CO¹³⁺ at a bond length of 0.1: a lower bound from the local energy, built term by term

An electron moves around two fixed nuclei on the z axis: A, of charge 8, at z = −0.05, and B, of charge 6, at z = 0.05. Its distances are a from A and b from B. E is the ground-state energy. In atomic units, without the constant Coulomb energy between A and B,
  H = −∇²/2 + V, with V = −8/a − 6/b.
A large variational calculation gives E ≈ −79.3378 (computed), and the continuum starts at 0. The task is to prove a lower bound without a basis set.

Use the prolate spheroidal coordinates λ = 10(a + b) and μ = 10(a − b), and let p = λ² − μ², so that λ ≥ 1, −1 ≤ μ ≤ 1 and V = 40μ/p − 280λ/p. The lowest state is unique and has no nodes, so it is a function of λ and μ. With Δ = ∇²,
  |∇λ|² = 400(λ² − 1)/p, |∇μ|² = 400(1 − μ²)/p, ∇λ·∇μ = 0, Δλ = 800λ/p, Δμ = −800μ/p.

The local energy of φ = exp(−S) is
  W = Hφ/φ = V + ΔS/2 − |∇S|²/2.
For any state ψ of this form, integration by parts gives ⟨ψ|H − W|ψ⟩ = ∫|∇ψ − ψ∇φ/φ|²/2 ≥ 0, so E ≥ inf W (Barta's inequality). Here S must be finite inside the region. It may have cusps, but no kink across a surface, which would add a delta function to W. W is concave in the coefficients of S, so optimizing them is a convex problem with one constraint for each configuration, and only a few constraints are active. Adding a multiple of f to S changes W at the rate Δf/2 − ∇S·∇f. It can raise the best bound by at most its coefficient times the sum of these rates, weighted by the active constraints' Lagrange multipliers. Limits are for ε → 0⁺. Where W diverges, the constraint is that its leading coefficient is not negative, and the rates are those of that coefficient. The rates use the printed coefficients. Multipliers and optimized values are only computed. The multipliers add up to 1, apart from those where W diverges, and negligible ones are left out. “Proved” means that W ≥ the bound, with its denominators cleared, was verified rigorously for all configurations by Bernstein subdivision. Proved bounds are rounded down, and the gaps and their percentages come from the bounds and E as printed.

Start with S = αλ + βμ, for which
  W = −200α²(λ² − 1)/p − 200β²(1 − μ²)/p + 40(10α − 7)λ/p + 40(1 − 10β)μ/p.
With β = 0.1 and α = 0.7, E ≥ −98 is proved, which leaves a gap of 19 to the computed E.
At the optimum, the active constraints are:
  (1) λ = 6, μ = 1 (on the axis, 0.25 from B): W = −200α² + 480α/7 − 80β/7 − 328/7, multiplier 1
  (2) λ = 1, μ = ε − 1 (at A): εW → 200α + 200β − 160, multiplier 0.56
  (3) λ = 1 + ε, μ = 1 (at B): εW → 200α − 200β − 120, multiplier 0.5
Constraint (1) lies on μ = 1, where
  W = −200α² + 40(1 − 10β)/(λ² − 1) + 40(10α − 7)λ/(λ² − 1).

Each new term comes from a scan of simple ones, with constants sized from the variational wave function. Every candidate in turn is added, with all the coefficients roughly optimized, and one is picked by how much of the gap it closes, with a penalty for a long Δf. The other candidates shown are sampled afterwards, favouring those that gain, but leaving out any that beat it or nearly tie. Pairs of the candidates shown are tried too, though some may be skipped. A pair is kept only if it looks clearly better than those tried that include the term picked and have no tiny coefficient. The search also tries dropping a term that it added earlier, or changing any constant in it. These tries are reported only when they are adopted.

Round 1. About 45 candidates are tried for a term γf, including these:
  f = μ², Δf = 800(1 − 3μ²)/p.
  f = μ⁴, Δf = 1600(3μ² − 5μ⁴)/p.
  f = ln(λ² + μ²), Δf = 800(2 + λ² + μ²)/(λ² + μ²)².
  f = 1/(4 − μ), Δf = (800(1 − μ²)/(4 − μ)³ − 800μ/(4 − μ)²)/p.
  f = 1/(4 + μ), Δf = (800μ/(4 + μ)² + 800(1 − μ²)/(4 + μ)³)/p.
  f = μ³, Δf = 2400(μ − 2μ³)/p.
With all the coefficients optimized again:
  f | rates at (1), (2), (3) | weighted sum | best γ | bound
  μ² | −23, −400, −400 | −450 | −0.068 | −81.6
  μ⁴ | −46, −800, −800 | −890 | −0.034 | −86.8
  ln(λ² + μ²) | −79, 0, 0 | −79 | no gain (meaning under about 1% of what is left to gain)
  1/(4 − μ) | −1.3, 8, −22 | −7.8 | −4.7 | −83.2
  1/(4 + μ) | 0.46, −22, 8 | −7.9 | −4.4 | −84.0
  μ³ | −34.3, 600, −600 | 1.7 | no gain
Keep μ², so that S = αλ + βμ + γμ².
With γ = −0.068, β = 0.108 and α = 0.6, E ≥ −81.7 is proved, which leaves a gap of 2.4.
At the optimum, the active constraints are:
  (1) λ = 2.13, μ = −0.42 (0.086 from A): multiplier 0.82
  (2) λ = 2.1, μ = 1 (on the axis, 0.055 from B): multiplier 0.18

Round 2. About 40 candidates are tried for a term δf, including these:
  f = 1/λ, Δf = −800/(λ³p).
  f = λ², Δf = 800(3λ² − 1)/p. It makes ε²W → −800δ² at λ = 1/ε + 1, μ = 0, so δ = 0.
  f = ln(30 + λ²), Δf = (800(3λ² − 1)/(30 + λ²) + 1600(λ² − λ⁴)/(30 + λ²)²)/p.
  f = ln(30 + λ² − μ²), Δf = (1600(λ² − μ² − λ⁴ + μ⁴)/(30 + λ² − μ²)² − 800(2 − 3λ² − 3μ²)/(30 + λ² − μ²))/p.
  f = ln(λ² + μ²).
With all the coefficients optimized again:
  f | rates at (1), (2) | weighted sum | best δ | bound
  1/λ | 33, 42 | 35 | 0.031 | −80.60
  ln(30 + λ²) | 7.0, 9.4 | 7.4 | 0.25 | −79.93
  ln(30 + λ² − μ²) | 5.5, 17 | 7.6 | 0.24 | −80.03
  ln(λ² + μ²) | −53, −85 | −59 | −0.015 | −80.77
Keep ln(30 + λ²), so that S = αλ + βμ + γμ² + δ ln(30 + λ²).
With δ = 0.25, γ = −0.066, β = 0.1066 and α = 0.566, E ≥ −79.97 is proved, which leaves a gap of 0.63.
At the optimum, the active constraints are:
  (1) λ = 1.64, μ = −0.42 (0.061 from A): multiplier 0.47
  (2) λ = 4.4, μ = −0.4 (0.20 from A): multiplier 0.44
  (3) λ = 1.6, μ = 1 (on the axis, 0.030 from B): multiplier 0.09

Round 3. About 40 candidates are tried for a term ηf, including these:
  f = ln(10 + λ² − μ²), Δf = (1600(λ² − μ² − λ⁴ + μ⁴)/(10 + λ² − μ²)² − 800(2 − 3λ² − 3μ²)/(10 + λ² − μ²))/p.
  f = μ⁵, Δf = 4000(2μ³ − 3μ⁵)/p.
  f = ln(λ² + μ²).
  f = 1/(4 + μ).
  f = μ³.
  f = 1/(1.3 + μ), Δf = (800μ/(1.3 + μ)² + 800(1 − μ²)/(1.3 + μ)³)/p.
With all the coefficients optimized again:
  f | rates at (1), (2), (3) | weighted sum | best η | bound
  ln(10 + λ² − μ²) | 31, −47, 110 | 3.8 | 0.012 | −79.92
  μ⁵ | −90, −10, −1300 | −160 | −0.0016 | −79.79
  ln(λ² + μ²) | 61, −83, −37 | −11 | −0.0048 | −79.92
  1/(4 + μ) | −0.70, −0.053, 10 | 0.55 | 0.57 | −79.65
  μ³ | −140, −18, −770 | −140 | −0.0026 | −79.70
  1/(1.3 + μ) | 130, 17, 48 | 73 | 0.0014 | −79.84
Keep 1/(4 + μ), so that S = αλ + βμ + γμ² + δ ln(30 + λ²) + η/(4 + μ).
With η = 0.57, δ = 0.26, γ = −0.0744, β = 0.1423 and α = 0.5625, E ≥ −79.66 is proved, which leaves a gap of 0.32.
At the optimum, the active constraints are:
  (1) λ = 4.4, μ = −0.4 (0.20 from A): multiplier 0.429
  (2) λ = 1.64, μ = −0.4 (0.062 from A): multiplier 0.28
  (3) λ = 1.64, μ = 0.64 (0.050 from B): multiplier 0.23
  (4) λ = 1.6, μ = −1 (on the axis, 0.030 from A): multiplier 0.05
  (5) λ = 4.4, μ = 0.6 (0.19 from B): multiplier 0.009
  (6) λ = 4.4, μ = −1 (on the axis, 0.17 from A): multiplier 0.002
Constraint (4) lies on μ = −1, where
  W = 400δ/(30 + λ²) + 800δλ²/((30 + λ²)(λ² − 1)) − 800δλ²/(30 + λ²)² + 40(90β − 180γ − 10η − 9)/(9(λ² − 1)) + 40(10α − 7)λ/(λ² − 1) − 200(α + 2δλ/(30 + λ²))².

Round 4. About 35 candidates are tried for a term ζf, including these:
  f = μ²/(0.3 + μ²), Δf = (800(1 − 3μ²)/(0.3 + μ²) + 800(7μ⁴ − 5μ²)/(0.3 + μ²)² + 3200(μ⁴ − μ⁶)/(0.3 + μ²)³)/p.
  f = 1/λ.
  f = ln(3 + λ²), Δf = (800(3λ² − 1)/(3 + λ²) + 1600(λ² − λ⁴)/(3 + λ²)²)/p.
  f = 1/λ², Δf = 800(1/λ² − 3/λ⁴)/p.
  f = μ⁴.
  f = μ²/(10 + λ), Δf = (800(1 − 3μ²)/(10 + λ) − 800λμ²/(10 + λ)² + 800μ²(λ² − 1)/(10 + λ)³)/p.
With all the coefficients optimized again:
  f | rates at (1), (2), (3), (4), (5), (6) | weighted sum | best ζ | bound
  μ²/(0.3 + μ²) | −16, −120, −170, −91, −22, −7.7 | −84 | −0.000094 | −79.64
  1/λ | 12, 23, 25, 29, 12, 12 | 19 | 0.011 | −79.46
  ln(3 + λ²) | −68, 61, 68, 110, −69, −71 | 8.3 | 0.029 | −79.51
  1/λ² | 6.4, 65, 72, 98, 6.4, 6.7 | 42 | 0.0040 | −79.49
  μ⁴ | 15, 120, 130, −1000, 18, −87 | 20 | no gain
  μ²/(10 + λ) | 1.0, 8.4, −3.9, −45, 0.15, −2.2 | −0.37 | no gain
Keep 1/λ, so that S = αλ + βμ + γμ² + δ ln(30 + λ²) + η/(4 + μ) + ζ/λ.
With ζ = 0.011, η = 0.57, δ = 0.212, γ = −0.07423, β = 0.1423 and α = 0.56994, E ≥ −79.466 is proved, which leaves a gap of 0.13.
At the optimum, the active constraints are:
  (1) λ = 3.9, μ = 0.64 (0.16 from B): multiplier 0.48
  (2) λ = 1.75, μ = −0.41 (0.067 from A): multiplier 0.39
  (3) λ = 1.75, μ = −1 (on the axis, 0.038 from A): multiplier 0.06
  (4) λ = 1.76, μ = 0.64 (0.056 from B): multiplier 0.04
  (5) λ = 1, μ = 0.64 (between A and B, 0.018 from B): multiplier 0.03
Constraint (5) lies on λ = 1, where
  W = 400γ + 40(310α + 20δ − 310ζ − 217)/(31(1 − μ²)) + 40(1 − 10β)μ/(1 − μ²) − 800γμ²/(1 − μ²) + 400ημ/((1 − μ²)(4 + μ)²) + 400η/(4 + μ)³ − 200(β + 2γμ − η/(4 + μ)²)².

Round 5. About 35 candidates are tried for a term κf, including these:
  f = μ²/(0.3 + μ²).
  f = 1/(1.3 − μ), Δf = (800(1 − μ²)/(1.3 − μ)³ − 800μ/(1.3 − μ)²)/p.
  f = μ⁴.
  f = ln(1.3 − μ), Δf = (800μ/(1.3 − μ) − 400(1 − μ²)/(1.3 − μ)²)/p.
  f = μ⁴/λ², Δf = 2400(2μ²/λ² − μ⁴/λ⁴ − 3μ⁴/λ²)/p.
  f = μ²/(10 + λ).
  f = 1/λ².
The rates are left out, because not all their weighted sums are reliable.
With all the coefficients optimized again:
  f | best κ | bound
  μ²/(0.3 + μ²) | −0.000097 | −79.456
  1/(1.3 − μ) | 0.00015 | −79.456
  μ⁴ | 0.00011 | −79.460
  ln(1.3 − μ) | −0.00077 | −79.456
  μ⁴/λ² | no gain
  μ²/(10 + λ) | no gain
  1/λ² | −0.0062 | −79.429
Keep 1/λ², so that S = αλ + βμ + γμ² + δ ln(30 + λ²) + η/(4 + μ) + ζ/λ + κ/λ².
With κ = −0.006, ζ = 0.0267, η = 0.57, δ = 0.18, γ = −0.0742, β = 0.14228 and α = 0.5758, E ≥ −79.433 is proved, which leaves a gap of 0.095.
At the optimum, the active constraints are:
  (1) λ = 3.46, μ = 0.64 (0.14 from B): multiplier 0.553
  (2) λ = 1.67, μ = −0.41 (0.063 from A): multiplier 0.34
  (3) λ = 1.11, μ = 0.64 (0.024 from B): multiplier 0.04
  (4) λ = 3.5, μ = −0.4 (0.16 from A): multiplier 0.04
  (5) λ = 1.67, μ = 0.64 (0.052 from B): multiplier 0.02
  (6) λ = 1.1, μ = −1 (on the axis, 0.0050 from A): multiplier 0.006
  (7) λ = 1.1, μ = −0.4 (0.035 from A): multiplier 0.001

Round 6. Try other constants in the term ln(30 + λ²), written as ln(k + λ²):
  k = 5: −79.431
  k = 10: −79.577
  k = 100: −79.413
  k = 200: −79.467
Keep k = 100, so that S = αλ + βμ + γμ² + δ ln(100 + λ²) + η/(4 + μ) + ζ/λ + κ/λ².
With κ = −0.018, ζ = 0.059, η = 0.57, δ = 0.26, γ = −0.0742, β = 0.14227 and α = 0.59258, E ≥ −79.416 is proved, which leaves a gap of 0.078.

So far, S = 0.59258λ + 0.14227μ − 0.0742μ² + 0.26 ln(100 + λ²) + 0.57/(4 + μ) + 0.059/λ − 0.018/λ²
gives E ≥ −79.416. The gap is 0.42% of the first one, and 0.099% of the binding energy. Optimized, all the terms give −79.413, and leaving out one that was added earlier would give:
  without μ²: −82.4
  without ln(100 + λ²): −79.67
  without 1/(4 + μ): −79.70
  without 1/λ: −79.77

The search went further. Those steps are left out, as each gained little or was not proved, but they did lead to a better bound. The best one proved is E ≥ −79.404, which leaves a gap of 0.066, and comes from
  S = 0.5925λ + 0.14604μ − 0.0751μ² + 0.26 ln(100 + λ²) + 0.63/(4 + μ) + 0.059/λ − 0.018/λ² + 0.00024μ⁵.